40 particles with the Coulomb repulsion 1/r in a periodic 2D cell

40 identical classical particles lie in a periodic cell of area 40, which is a 1 : 3 rectangle. They and their images interact by v(r) = 1/r, in a uniform neutralizing background. Enclose e₀, the least value of the energy per particle e.

Bounds, including those on the frustration, are rounded outwards (lower ones down, upper ones up) after allowing for numerical error, which can move even a round value. Gaps come from the printed bounds.

The edges are 3.651, 10.954, and the wave exp(2πik·x) with indices (n₁ n₂) has k² = q/120, where q = 9n₁² + n₂². Take Ewald's split v = s + w with s = erfc(√π r)/r, and let a hat denote the Fourier transform. Then e = b + ½ Σ s(r) + ½ Σ m ŵ(k). The first sum is over a particle's partners and images, averaged over particles, and the second over k ≠ 0, with m = |Σ exp(2πik·x)|²/1600. The constant is b = [−ŝ(0) − w(0)]/2 = −2. Both sums are nonnegative, so e₀ ≥ −2.0001.

A Bravais lattice fits if its reciprocal basis has integer indices with determinant ±40. The best found are:
basis | q | first three r (partners) | ½ Σ s | ½ Σ m ŵ | e, at most
(2 10) (2 −10) | 136, 136 | 1.065 (4), 1.095 (2), 1.826 (2) | 0.019827833 | 0.019827833 | −1.96034433
(1 11) (3 −7) | 130, 130 | 1.041 (4), 1.155 (2), 1.732 (2) | 0.02075 | 0.02075 | −1.95850
(2 9) (4 −2) | 117, 148 | 0.987 (2), 1.111 (2), 1.144 (2) | 0.02196 | 0.02196 | −1.95608
(1 10) (4 0) | 109, 144 | 0.953 (2), 1.095 (2), 1.228 (2) | 0.0250 | 0.0250 | −1.9500
None of 304 numerical descents beats the first.

Following Delsarte and Yudin, move a function g(x) = Σ g_k cos(2πk·x)/40 from the first sum to the second. Both stay nonnegative if g lies below s summed over images and g_k ≥ −ŵ(k), and the bound rises by [g₀ − g(0)]/2. Linear programs find g, and Taylor bounds on boxes prove the inequality. Gaps are relative to the 0.0397 between b and the upper bound. Unused waves have g_k = 0, so their ½ Σ m ŵ is dropped, which is listed for the best trial on the same scale. The relaxed (dual) optimum can give an unused wave an impossible m ≤ −0.002, and the first with k² < 5.5 is named.
q up to | waves | lower bound | gap | dropped | violated | seconds
40 | 44 | −1.9962 | 90% | 50% | m(1 6) = −0.31 | 0.1
73 | 76 | −1.9843 | 60% | 50% | m(0 9) = −0.19 | 0.2
130 | 136 | −1.9806 | 51% | 50% | m(2 11) = −0.0023 | 0.5
265 | 286 | −1.9603893 | 0.11% | under 0.1% | m(5 7) = −0.13 | 1.4 (second of two passes)
400 | 420 | −1.9603544 | 0.025% | under 0.1% | – | 9.6
601 | 632 | −1.96034445 | 0.00030% | under 0.1% | – | 1.2 (second of two passes)
So −1.96034445 ≤ e₀ ≤ −1.96034433. The smallest gaps also reflect the solver's tolerance, which tightens from row to row.

Some waves of the best certificate, with m averaged over those related by symmetry (uncertified; 0 means zero within the solvers' tolerance):
indices | number | q | k | ŵ | ŵ + g_k | m, relaxed | m, trial
(0 1) | 2 | 1 | 0.091 | 8.97 | 8.98 | 0 | 0
(0 2) | 2 | 4 | 0.183 | 3.54 | 3.55 | 0 | 0
(0 3) | 2 | 9 | 0.274 | 1.80 | 1.80 | 0 | 0
(3 5) | 4 | 106 | 0.940 | 0.0197 | 0.0013 | 0 | 0
(1 10) | 4 | 109 | 0.953 | 0.0177 | 0.0018 | 0 | 0
(2 9) | 4 | 117 | 0.987 | 0.0135 | 2.0×10⁻⁶ | 0 | 0
(3 6) | 4 | 117 | 0.987 | 0.0135 | 4.3×10⁻⁶ | 0 | 0
(0 11) | 2 | 121 | 1.004 | 0.0118 | 0.00020 | 0 | 0
(1 11) | 4 | 130 | 1.041 | 0.00872 | 8.3×10⁻⁷ | 0 | 0
(3 7) | 4 | 130 | 1.041 | 0.00872 | 1.1×10⁻⁶ | 0 | 0
(2 10) | 4 | 136 | 1.065 | 0.00716 | 0 | 1 | 1
(0 12) | 2 | 144 | 1.095 | 0.00551 | 3.2×10⁻⁶ | 0 | 0
(4 0) | 2 | 144 | 1.095 | 0.00551 | 0 | 1 | 1
(3 8) | 4 | 145 | 1.099 | 0.00533 | 1.4×10⁻⁶ | 0 | 0
(4 1) | 4 | 145 | 1.099 | 0.00533 | 1.0×10⁻⁶ | 0 | 0
(4 2) | 4 | 148 | 1.111 | 0.00484 | 2.1×10⁻⁶ | 0 | 0
(1 12) | 4 | 153 | 1.129 | 0.00412 | 9.9×10⁻⁶ | 0 | 0
(4 3) | 4 | 153 | 1.129 | 0.00412 | 2.6×10⁻⁶ | 0 | 0
(2 11) | 4 | 157 | 1.144 | 0.00362 | 3.5×10⁻⁶ | 0 | 0
(4 4) | 4 | 160 | 1.155 | 0.00329 | 3.7×10⁻⁶ | 0 | 0

The infinite triangular crystal has e = −1.96051579. This cell provably frustrates it, by between 0.000171 and 0.000172 per particle.